Temple and Schur bounds for Fe₄ as a butterfly

All 4 sites are Fe³⁺ (s = 5/2). H = Σ J Sᵢ·Sⱼ over 5 bonds (model values, cm⁻¹):
J = 20 on 1–2
J = 10 on 1–3, 2–3
J = 9 on 1–4, 2–4
Bound E(S), the lowest energy of total spin S, and find the ground state's spin.

Bounds are rounded outwards (lower ones down, upper ones up), and the squared elements w and the terms of Schur's sum are rounded up. Errors and differences come from the printed numbers.

With S(…) summing spins, H is H₀ = 20 S₁·S₂ + 9 S(1,2)·S(3,4) plus V = S₁·S₃ + S₂·S₃. If S(1,2) and S(3,4) have spins a and b, H₀ has Kambe's levels ε = 5.5 a(a+1) − 4.5 b(b+1) + 4.5 S(S+1) − 175. Piece by piece,
  S₃·S(1,2) ≥ −(5/2)×(5 + 1) = −15
So V ≥ −15.

By Weyl, a sector's nth level is at least its nth ε − 15; ρ is this bound for n = 2. Its first Kambe state has ⟨H⟩ = η ≥ E, where each bond of V adds J × projection factors × the dot product of the groups it joins. V's squared elements w to other states follow from 6j symbols, and only nonzero ones are listed. Temple gives E ≥ η − Σw/(ρ − η) if η < ρ. The Schur complement gives E ≥ L if L < ρ and Σ w/(ε − 15 − L) ≤ η − L.

S = 3, 24 multiplets: (a, b) = (2, 5) at ε = −223, (1, 4) at −200, (3, 5) at −190, (2, 4) at −178, …
  η = −223 + 1×(1/2)×(1/2)×(−12) + 1×(1/2)×(1/2)×(−12) = −229, and ρ = −215.
  To (2, 4) at −178: w = (1 + 1)²×11/24 < 1.834
  Temple: E ≥ −229 − 1.834/14 ≥ −229.1310.
  Schur: L = −229.0509 works, as 1.834/36.0509 ≤ 0.05088 ≤ 0.0509.

S = 2, 21 multiplets: (a, b) = (3, 5) at ε = −217, (2, 4) at −205, (1, 3) at −191, (0, 2) at −175, …
  η = −217 + 1×(1/2)×(1/2)×(−18) + 1×(1/2)×(1/2)×(−18) = −226, and ρ = −220.
  To (3, 4) at −172: w = (1 + 1)²×11/24 < 1.834
  Temple: E ≥ −226 − 1.834/6 ≥ −226.3057.
  Schur: L = −226.047 works, as 1.834/39.047 ≤ 0.04697 ≤ 0.047.

Diagonalization certifies −229.038622 ≤ E(3) ≤ −229.038621. Errors from that upper end, relative to η − E ≈ −229 + 229.038621 = 0.038621, with Schur and Ritz keeping the lowest Kambe states exactly:
  Weyl: ≥ −238 (23203%)
  Temple: ≥ −229.1310 (239%)
  1 to 3 states: ≥ −229.0509 (32%), ≤ −229 (100%)
  5 states: ≥ −229.038633 (0.031%), ≤ −229.038565 (0.14%)
Second-order perturbation theory, −229 − 1.834/45 ≈ −229.0408, is too low by 5.6% of η − E.

For other spins Weyl gives E(4) ≥ −224 from (1, 5), E(1) ≥ −206 from (4, 5), E(0) ≥ −190 from (0, 0), and no less for the rest. So S = 3 is lowest, by between −226.047 + 229.038621 = 2.991621 and −226 + 229.038622 = 3.038622 cm⁻¹.